Rydberg blockade on a 10-site fragment of the body-centred cubic lattice, at detuning Δ = 4

Among 10 atoms, the blockaded pairs are 1–4, 1–6, 2–4, 2–5, 2–6, 2–7, 3–5, 3–7, 4–8, 4–9, 5–9, 5–10, 6–8, 6–9, 7–9, 7–10. No such pair may be doubly excited. In units of half the Rabi frequency, H = −Σ σˣᵢ − Δk on the allowed configurations, where k counts excited atoms and Δ = 4. Bound the lowest energy E₀.

Bounds, including those on Hψ/ψ, ⟨k⟩ and the cliques' levels, are rounded outwards (lower ones down, upper ones up) unless marked ≈. Widths come from the printed bounds.

Keeping the blockade only inside the cliques {1,6}, {2}, {3,7}, {4,8}, {5,10}, {9} enlarges the space, which can only lower the energy. Each clique is then a superatom whose drive grows as √size, with lowest level −(4 + √(16 + 4×2))/2 > −4.45 and −(4 + √(16 + 4×1))/2 > −4.237, so E₀ ≥ −4×4.45 − 2×4.237 = −26.274.

Off-diagonal elements are ≤ 0, so E₀ ≥ min Hψ/ψ for any ψ > 0 (Barta). The N(k) configurations with k excitations leave at most F(k) atoms free to be excited. Take ψ = 2.6ᵏ. Then Hψ/ψ (last column) is lowest for an excited set that leaves the most free:
k | N | such a set | its free atoms | F | −k/2.6 − 4k − 2.6F ≥
0 | 1 | {} | {1…10} | 10 | −26
1 | 10 | {1} | {2,3,5,7,8,9,10} | 7 | −22.59
2 | 29 | {1,8} | {2,3,5,7,9,10} | 6 | −24.37
3 | 32 | {1,2,3} | {8,9,10} | 3 | −20.96
4 | 18 | {1,2,3,8} | {9,10} | 2 | −22.74
5 | 6 | {1,2,3,8,9} | {10} | 1 | −24.53
6 | 1 | {1,2,3,8,9,10} | {} | 0 | −26.31
So this ψ gives E₀ ≥ −26.31. From above, ψ = 4.6ᵏ weights the rows by N×21.16ᵏ, mostly k = 4 (3.0%), k = 5 (21.4%) and k = 6 (75.3%). The unrounded weights give ⟨k⟩ ≥ 5.717, so E₀ ≤ −(4 + 2/4.6)⟨k⟩ ≤ −25.35.

Now let ψ be any function of k. Barta gives E₀ ≥ −25.42 if every ratio r(k) = ψ(k+1)/ψ(k) has F(k)r(k) ≤ 25.42 − 4k − k/r(k−1). Rounding each down:
  r(0) = 25.42/10 → 2.542
  r(1) = (25.42 − 4 − 1/2.542)/7 → 3.003
  r(2) = (25.42 − 8 − 2/3.003)/6 → 2.792
  r(3) = (25.42 − 12 − 3/2.792)/3 → 4.115
  r(4) = (25.42 − 16 − 4/4.115)/2 → 4.223
  r(5) = (25.42 − 20 − 5/4.223)/1 → 4.236
and finally 25.42 − 24 − 6/4.236 ≈ 0.0036 ≥ 0. This is a tridiagonal eigenproblem with squared off-diagonals (k+1)F(k) = 10, 14, 18, 12, 10, 6. Rayleigh's upper bound replaces F(k) by its mean (k+1)N(k+1)/N(k), giving 10, 2²×29/10 ≈ 11.6, 3²×32/29 ≈ 9.93, 4²×18/32 ≈ 9.00, 5²×6/18 ≈ 8.33, 6²×1/6 ≈ 6.00.

Or each excited atom brings its own factor:
atoms | neighbours | factor | true occupation ≈
1, 3, 8, 10 | 1: {4,6} | 3.97 | 0.95
2, 9 | 2: {4,5,6,7} | 3.97 | 0.95
4, 5, 6, 7 | 4: {1,2,8,9} | 0.42 | <0.0001
Of the 97 configurations, none is worse than the first of these three:
  {4,5,6,7} excited, none free: −16 − 4/0.42 ≥ −25.524
  {1,2,3,8,9,10} excited, none free: −24 − 6/3.97 ≥ −25.512
  none excited, all free: −6×3.97 − 4×0.42 ≥ −25.500
So E₀ ≥ −25.524, against −26.31 with one factor.

Barta's and Rayleigh's bounds, each optimized separately, with parameters counted after symmetry and widths relative to the 1.41641 that driving provably gains below −24:
  ψ(k), from the two tridiagonal eigenvalues (6 parameters): [−25.4174, −25.3633], 3.8%
  a factor per excited atom (3 parameters): [−25.5108, −25.4164], 6.7%
  × a function of k (8 parameters): [−25.416501, −25.416410], 0.0064%
  × a factor per free atom (11 parameters): [−25.416416, −25.416410], <0.001%
  × second-neighbour pair factors (15 parameters): [−25.416416, −25.416410], <0.001%
  eigenvector (all 97 configurations): [−25.416411, −25.416410]

With 15 parameters, the ψ found by minimizing ⟨H⟩ has min Hψ/ψ ≈ −64.74, while Barta's best ψ has ⟨H⟩ ≈ −25.416410.

Eigenvectors also give E₀ ≥ −24.0001 at Δ = 3.75 and −26.8413 at 4.25. By concavity in Δ, the ground state's ⟨k⟩ lies between 4(25.41641 − 24.0001) = 5.66524 and 4(26.8413 − 25.41641) = 5.69956. So a measurement finds the one maximum independent set with probability ≥ ⟨k⟩ − 5 ≥ 0.66524 (numerically 0.72).